Hydrogen in a spherical cavity: local-energy bounds

In atomic units, H = −½∇² − 1/r acts in the 3D continuum region r < 10, with ψ = 0 at r = 10. Bound E, the lowest level with ℓ = 2, from both sides. Levels are counted within that sector.

Bounds, including intermediate ones, are rounded outwards (lower ones down, upper ones up). Gaps and shortfalls come from the printed numbers.

Removing the wall at r = 10 lowers every level, to the Coulomb level n = 2 + 1 = 3, so E ≥ −1²/(2·3²) ≥ −0.05556. A share 0.58 of the kinetic energy holds −1/r above its level n = 3, −(1/18)/0.58. The other 0.42 sees the empty cavity, whose lowest level exceeds 0.166, so E ≥ 0.42·0.166 − (1/18)/0.58 ≥ −0.02607. The tangent 1/r ≤ (75/32)/r² + 8/75 turns the empty cavity's Bessel order 5/2 into 5/4. That function's first positive zero exceeds 4.165, so E ≥ 4.165²/200 − 8/75 ≥ −0.01994.

Put r = 10x and write the radial function as r² f(x). On 0 < x < 1,
  Hf = [−x f″ − 6f′ − 20f]/(200x).
The boundary condition is f(1) = 0. If f > 0 inside, E lies between the extremes of the local energy e = Hf/f (Barta). For e to stay finite, f needs f′(0) = −(10/3)f(0) (the cusp) and f″(1) = −6f′(1).

For f = a₀ + a₁x + a₂x² + a₃x³ that means 10a₀ + 3a₁ = 0, a₀ + a₁ + a₂ + a₃ = 0 and 3a₁ + 7a₂ + 12a₃ = 0, so f = 15 − 50x + 54x² − 19x³ = (1 − x)(15 − 35x + 19x²). It has a zero between 0 and 3/4, since f(3/4) = −9/64, and gives no bound.

Degree 6 allows:
  f = (1 − x)(27 − 63x + 67x² − 41x³ + 14x⁴ − 2x⁵) = 27 − 90x + 130x² − 108x³ + 55x⁴ − 16x⁵ + 2x⁶,
  f′ = −90 + 260x − 324x² + 220x³ − 80x⁴ + 12x⁵,
  f″ = 260 − 648x + 660x² − 320x³ + 60x⁴,
  200x·Hf = −20x − 8x² + 180x³ − 300x⁴ + 188x⁵ − 40x⁶,
  e = (−5 − 7x + 38x² − 37x³ + 10x⁴)/(1350 − 3150x + 3350x² − 2050x³ + 700x⁴ − 100x⁵).
Expand both polynomials in x^j(1 − x)^(5 − j):
j | numerator | denominator | ratio
0 | −5 | 1350 | −0.00370
1 | −32 | 3600 | −0.00889
2 | −40 | 4250 | −0.00941
3 | −15 | 2600 | −0.00577
4 | −3 | 800 | −0.00375
5 | −1 | 100 | −0.01000
The denominators are positive, so f has no other zero and e is a weighted mean of the ratios. Rows 5 and 0 prove −0.01000 ≤ E ≤ −0.00370.

Degree 8 does better:
  f = (1 − x)(825 − 1925x + 2087x² − 1417x³ + 679x⁴ − 238x⁵ + 57x⁶ − 7x⁷) = 825 − 2750x + 4012x² − 3504x³ + 2096x⁴ − 917x⁵ + 295x⁶ − 64x⁷ + 7x⁸,
  f′ = −2750 + 8024x − 10512x² + 8384x³ − 4585x⁴ + 1770x⁵ − 448x⁶ + 56x⁷,
  f″ = 8024 − 21024x + 25152x² − 18340x³ + 8850x⁴ − 2688x⁵ + 392x⁶,
  200x·Hf = −1168x + 3856x² − 5376x³ + 3930x⁴ − 1130x⁵ − 524x⁶ + 552x⁷ − 140x⁸,
  e = (−584 + 1344x − 1344x² + 621x³ + 56x⁴ − 206x⁵ + 70x⁶)/(82500 − 192500x + 208700x² − 141700x³ + 67900x⁴ − 23800x⁵ + 5700x⁶ − 700x⁷).
Expand both polynomials in x^j(1 − x)^(7 − j):
j | numerator | denominator | ratio
0 | −584 | 82500 | −0.0070788
1 | −2744 | 385000 | −0.0071273
2 | −5544 | 786200 | −0.0070516
3 | −6379 | 901800 | −0.0070736
4 | −4460 | 625600 | −0.0071292
5 | −1856 | 261700 | −0.0070921
6 | −434 | 61000 | −0.0071148
7 | −43 | 6100 | −0.0070492
Rows 4 and 7, rounded outwards, prove −0.0071292 ≤ E ≤ −0.0070491. Subdivision sharpens that to −0.0071000 ≤ E ≤ −0.0070491, with e least near x = 0.75.

The next level in the sector is Δ ≈ 0.210 higher. Polynomials fitted to flatten e about a numerical solution's energy, checked exactly, give:
degree | lower | upper | gap/Δ | seconds
5 | −0.0115 | −0.0018 | 0.046 | 0.007
7 | −0.007128 | −0.007057 | 3.4e-4 | 0.009
9 | −0.00709291 | −0.00709265 | 1.2e-6 | 0.01
11 | −0.00709278422 | −0.00709278371 | 2.4e-9 | 0.02

At E ≈ −0.007093 the eigenfunction's series begins 1 − 3.33x + 4.86x² − 4.25x³ + 2.55x⁴ − 1.14x⁵, and f/825 begins 1 − 3.33x + 4.86x² − 4.25x³ + 2.54x⁴ − 1.11x⁵. The printed f of degree 8 has ⟨r⟩ ≈ 5.847, against 5.847 for the eigenfunction (both uncertified). Its bounds are 2.4e-4 Δ apart, while its mean energy agrees with E to 1e-8 Δ. The comparison bounds fall short of the best upper bound by 0.23 Δ (free atom), 0.090 Δ (shared kinetic energy) and 0.061 Δ (inverse-square tangent).

Local-energy bounds on the same level as the outer wall moves:
outer wall's r | lower | upper
7 | 0.09658 | 0.09659
9 | 0.01400 | 0.01401
10 | −0.00710 | −0.00709
13 | −0.03819 | −0.03818
The level crosses zero between r = 9 and 10.